Forces and potentials from energy bounds for ¹A₁, ³B₂ and ¹B₂ in two electrons on charges 1, 3/2 and 1 (isosceles triangle with apex angle 120°, R = 2.5 bohr)

Two electrons move in the continuum around fixed point charges: X(1) and X(3) are each a distance R from X(2), at an angle of 120°, where R = 2.5. In atomic units Ĥ = h₁ + h₂ + 1/r₁₂, with h = −∇²/2 − 1/r_X(1) − (3/2)/r_X(2) − 1/r_X(3). Energies omit the Coulomb energy among the centres, 2·(3/2)/2.5 + 1/4.33 ≈ 1.431. The point group is C2v, with X(1) at (0, 2.17, −0.54), X(2) at (0, 0, 0.71) and X(3) at (0, −2.17, −0.54). In each of the sectors ¹A₁ (totally symmetric), ³B₂ (transforming like y) and ¹B₂, the levels are E₀ ≤ E₁ ≤ …, with each multiplet counted once. What does an enclosure of E₀ prove about the exact state?

Bounds are rounded outwards (lower ones and ρ down, upper ones up), and the factor 2λ + 2c − s is rounded up. Relative widths come from the printed numbers.

Certified lower bounds on the levels of h include −1.9436 (1a₁), −1.3048 (1b₂), −1.2248 (2a₁), −0.8591 (3a₁) and −0.6939 (2b₂). Their sums bound the levels of Ĥ, as the repulsion is positive. Bazley's projection, 1/r₁₂ ≥ (Q r₁₂ Q)⁻¹ with Q spanned by the pairs of 36 orbitals, restores part of it:

sector | some low configurations without repulsion | Bazley's E₀ ≥ | Bazley's E₁ ≥
¹A₁ | (1a₁)² −3.8872, 1a₁ 2a₁ −3.1684, 1a₁ 3a₁ −2.8027 | −3.1751 | −2.6768
³B₂ | 1a₁ 1b₂ −3.2484, 1a₁ 2b₂ −2.6375, 1b₂ 2a₁ −2.5296 | −2.8722 | −2.3204
¹B₂ | 1a₁ 1b₂ −3.2484, 1a₁ 2b₂ −2.6375, 1b₂ 2a₁ −2.5296 | −2.8167 | −2.3118

A normalized ψ of K correlated Gaussians has λ = ⟨Ĥ⟩ and r = (Ĥ − λ)ψ. Even with half its kinetic energy, h is certified to stay above −3.3. So with T the electrons' kinetic energy and any s > 0, Ĥ + c ≥ (T + s)/2 for c = 6.6 + s/2. Given ρ ≤ E₁ and μ ≥ ⟨r|(Ĥ + c)⁻¹|r⟩, the weighted Temple inequality bounds λ − E₀ by ε = μ(ρ + c)/(ρ − λ). Where Bazley's bound on E₀ is closer, ε is the distance to that. The part χ of ψ orthogonal to the exact state lies above ρ and has ⟨χ|Ĥ − E₀|χ⟩ ≤ ε, so ‖χ‖² ≤ b = ε/(ρ − λ) and ⟨χ|T|χ⟩ ≤ τ = 2ε + (2λ + 2c − s)b. By hydrogen's inequality ⟨χ|1/r|χ⟩ ≤ ‖χ‖‖∇χ‖, its 1/r₁₂ is at most √(bτ), and its Σ1/r over both electrons twice that. For an operator A ≥ 0, √⟨A⟩ obeys the triangle inequality, so the exact mean lies between the two values (√⟨ψ|A|ψ⟩ ± √⟨χ|A|χ⟩)², once the larger is divided by 1 − b. Each step is rounded outwards, with μ covering the rounding of λ, and each ± has one more unit in its last digit for the rounding of the root before it.

¹A₁ has ρ = −2.677, s = 2 and c = 7.6. Some smaller bases give:

K | λ | μ | ε | b | τ | √(T in ψ) ± √τ | exact T
32 | −3.14200 | 0.000713 | 0.00755 | 0.0163 | 0.128 | 1.226 ± 0.359 | [0.7, 2.6]
64 | −3.142292 | 8.12×10⁻⁵ | 0.000860 | 0.00185 | 0.0146 | 1.226 ± 0.122 | [1.21, 1.83]
128 | −3.1423204 | 8.06×10⁻⁶ | 0.0000853 | 0.000184 | 0.00145 | 1.2257 ± 0.0382 | [1.41, 1.60]

At K = 256 (66 s), λ = −3.14232310 and μ = 8.73×10⁻⁷. Rounding up, ε = 0.00000924, b = 0.00000924/0.46532310 = 1.99×10⁻⁵, τ = 2·0.00000924 + 6.92·1.99×10⁻⁵ = 0.000157 and √(bτ) = 5.59×10⁻⁵.

A | mean in ψ | its root ± √(bound in χ) | exact mean | relative width
T | 1.50230 | 1.2257 ± 0.0127 | [1.471, 1.534] | 4.2%
1/r₁₂ | 0.595575 | 0.77174 ± 0.00749 | [0.584, 0.608] | 4.0%
Σ1/r_X(1) | 0.92907 | 0.9639 ± 0.0107 | [0.908, 0.950] | 4.5%
Σ1/r_X(2) | 2.25471 | 1.5016 ± 0.0107 | [2.222, 2.288] | 2.9%

³B₂ has ρ = −2.321, s = 2 and c = 7.6. Some smaller bases give:

K | λ | μ | ε | b | τ | √(T in ψ) ± √τ | exact T
32 | −2.86478 | 0.000561 | 0.00545 | 0.0101 | 0.0865 | 1.287 ± 0.296 | [0.9, 2.6]
64 | −2.865017 | 6.52×10⁻⁵ | 0.000633 | 0.00117 | 0.0101 | 1.287 ± 0.102 | [1.40, 1.94]
128 | −2.8650399 | 6.42×10⁻⁶ | 0.0000623 | 0.000115 | 0.000984 | 1.2872 ± 0.0315 | [1.57, 1.74]

At K = 256 (58 s), λ = −2.86504205 and μ = 8.96×10⁻⁷. Rounding up, ε = 0.00000870, b = 0.00000870/0.54404205 = 1.60×10⁻⁵, τ = 2·0.00000870 + 7.47·1.60×10⁻⁵ = 0.000137 and √(bτ) = 4.69×10⁻⁵.

A | mean in ψ | its root ± √(bound in χ) | exact mean | relative width
T | 1.65696 | 1.2872 ± 0.0119 | [1.626, 1.688] | 3.7%
1/r₁₂ | 0.362046 | 0.60170 ± 0.00686 | [0.353, 0.371] | 5.0%
Σ1/r_X(1) | 1.100667 | 1.04913 ± 0.00970 | [1.080, 1.122] | 3.8%
Σ1/r_X(2) | 1.788476 | 1.33734 ± 0.00970 | [1.762, 1.815] | 3.0%

¹B₂ has ρ = −2.312, s = 2 and c = 7.6. Some smaller bases give:

K | λ | μ | ε | b | τ | √(T in ψ) ± √τ | exact T
32 | −2.80306 | 0.000641 | 0.00691 | 0.0141 | 0.121 | 1.339 ± 0.349 | [0.9, 2.9]
64 | −2.803300 | 7.96×10⁻⁵ | 0.000857 | 0.00175 | 0.0151 | 1.339 ± 0.124 | [1.47, 2.15]
128 | −2.8033284 | 7.22×10⁻⁶ | 0.0000778 | 0.000159 | 0.00137 | 1.3386 ± 0.0372 | [1.69, 1.90]

At K = 256 (61 s), λ = −2.80333087 and μ = 9.10×10⁻⁷. Rounding up, ε = 0.00000980, b = 0.00000980/0.49133087 = 2.00×10⁻⁵, τ = 2·0.00000980 + 7.60·2.00×10⁻⁵ = 0.000172 and √(bτ) = 5.87×10⁻⁵.

A | mean in ψ | its root ± √(bound in χ) | exact mean | relative width
T | 1.79175 | 1.3386 ± 0.0133 | [1.756, 1.828] | 4.0%
1/r₁₂ | 0.399820 | 0.63231 ± 0.00768 | [0.390, 0.410] | 5.0%
Σ1/r_X(1) | 1.07293 | 1.0358 ± 0.0110 | [1.050, 1.096] | 4.3%
Σ1/r_X(2) | 1.89936 | 1.3782 ± 0.0110 | [1.869, 1.930] | 3.2%

The total energy E is E₀ ∈ [λ − ε, λ] plus the centres' own [1.4309, 1.4310]. The virial theorem gives the force on a uniform stretch, −R dE/dR = E + ⟨T⟩:

state | E | E + ⟨T⟩ | dE/dR | the frame tends to
¹A₁ | [−1.7115, −1.7113] | [−0.2405, −0.1773] | [0.070, 0.097] | shrink
³B₂ | [−1.4342, −1.4340] | [0.1918, 0.2540] | [−0.102, −0.076] | expand
¹B₂ | [−1.3725, −1.3723] | [0.3835, 0.4557] | [−0.183, −0.153] | expand

The exact means are ordered (with overlapping ones in braces) as follows.
T: ¹A₁ < ³B₂ < ¹B₂
1/r₁₂: ³B₂ < ¹B₂ < ¹A₁
Σ1/r_X(1): ¹A₁ < {¹B₂, ³B₂}
Σ1/r_X(2): ³B₂ < ¹B₂ < ¹A₁